Certified correlations of the spin-(2, ½) Heisenberg chain with single-ion anisotropy

Each cell n ∈ ℤ has spins aₙ and bₙ of lengths 2 and ½ (ħ = 1), and

H = Σₙ [−aₙ·bₙ − bₙ·aₙ₊₁ + 2 (aᶻₙ)²].

Bound the mean of O = aˣₙbˣₙ + aʸₙbʸₙ, averaged over n, in every ground state, and then other correlations.

Bounds, including those on probabilities, are rounded outwards (lower ones down, upper ones up). Widths and probabilities come from the printed bounds.

The spectrum of O runs from about −1.225 to about 1.225. A matrix-product state of bond dimension χ = 48 has energy at most U = −1.1872 per cell. A ground state of H is a trial state for H + tΣₙO, so if that operator's energy is at least L(t), then t⟨O⟩ ≥ L(t) − U.

For t = 0.5, that operator is the sum of the translates of

K = −a₁·b₁ − b₁·a₂ + 0.5 (aᶻ₁)² + 1.5 (aᶻ₂)² + 0.5 (aˣ₁bˣ₁ + aʸ₁bʸ₁).

The lowest sectors of K begin at −0.8422 for total Sᶻ = ±½, −0.539 for ±3/2 and 0.577 for ±5/2. So ⟨O⟩ ≥ (−0.843 + 1.1872)/0.5 ≥ 0.688.

For t = −2, take

K = −a₁·b₁ − b₁·a₂ + 1.5 (aᶻ₁)² + 0.5 (aᶻ₂)² − 2 (aˣ₁bˣ₁ + aʸ₁bʸ₁).

The lowest sectors of K begin at −3.438 for total Sᶻ = ±½, −2.827 for ±3/2 and −1.382 for ±5/2. So ⟨O⟩ ≤ (−3.438 + 1.1872)/(−2) ≤ 1.126.

Averaged over translations, any state's density matrix on the consecutive sites a₁, b₁, a₂, b₂, a₃, b₃ (written a₁…b₃) has equal marginals on its first and last four spins. Minimizing the energy over all such matrices, at round values of t picked with hindsight from the optimization below, gives:

t | L(t) | ⟨O⟩
−2 | −3.317 | ≤ 1.065
−1 | −2.219 | ≤ 1.032
−0.5 | −1.702 | ≤ 1.030
0.2 | −1.0438 | ≥ 0.717
0.5 | −0.800 | ≥ 0.774
1 | −0.555 | ≥ 0.632

With t optimized for each side (in places only coarsely), and shown rounded, the interval closes as follows. Each row rests on separate certificates, which are not printed. Widths are fractions of the operator's spectral range.

best cluster tried of each length, by L(0) | L(0) | best t found (lower, upper) | ⟨O⟩ | width | time
a₁b₁a₂ | −1.295 | 0.723, −1.64 | 0.728 to 1.123 | 16% | 0.2 s
a₁…b₂ | −1.295 | 0.795, −1.64 | 0.733 to 1.123 | 16% | 0.3 s
b₁…b₃ | −1.235 | 0.523, −0.84 | 0.762 to 1.062 | 12% | 0.6 s
a₁…b₃ | −1.222 | 0.46, −0.75 | 0.776 to 1.026 | 10% | 28 s

Without any U, a₁…b₃ allows −1.225 to 1.225; with U = −1.028 (χ = 1), 0.543 to 1.143; with U = −1.166 (χ = 2), 0.734 to 1.052.

The same method bounds other means. The last two columns, from the density matrix that gives L(0) and from the trial state, are uncertified.

operator | spectral range | proved on a₁…b₃ | width | at L(0) | trial state
aₙ·bₙ | 2.5 | 0.732 to 0.927 | 7.8% | 0.844 | 0.830
(aᶻₙ)² | 4 | 0.167 to 0.317 | 3.8% | 0.236 | 0.236
aᶻₙbᶻₙ | 2 | −0.104 to −0.030 | 3.7% | −0.067 | −0.062
aˣₙbˣₙ + aʸₙbʸₙ | 2.45 | 0.776 to 1.026 | 10% | 0.911 | 0.892
aᶻₙaᶻₙ₊₁ | 8 | −0.071 to 0.001 | 0.90% | −0.030 | −0.022
aˣₙaˣₙ₊₁ + aʸₙaʸₙ₊₁ | 9.38 | 1.655 to 3.042 | 15% | 2.398 | 2.249
bᶻₙbᶻₙ₊₁ | 0.5 | −0.074 to −0.003 | 14% | −0.037 | −0.027
bˣₙbˣₙ₊₁ + bʸₙbʸₙ₊₁ | 1 | 0.241 to 0.303 | 6.2% | 0.277 | 0.255
aᶻₙbᶻₙ₊₁ | 2 | −0.059 to 0.019 | 3.9% | −0.020 | −0.011

These averages over n have consequences. The spins aₙ and bₙ add up to 3/2 with mean probability 2.9 to 10.8%. The signs of ⟨aᶻₙaᶻₙ₊₁⟩ and ⟨aᶻₙbᶻₙ₊₁⟩ stay open.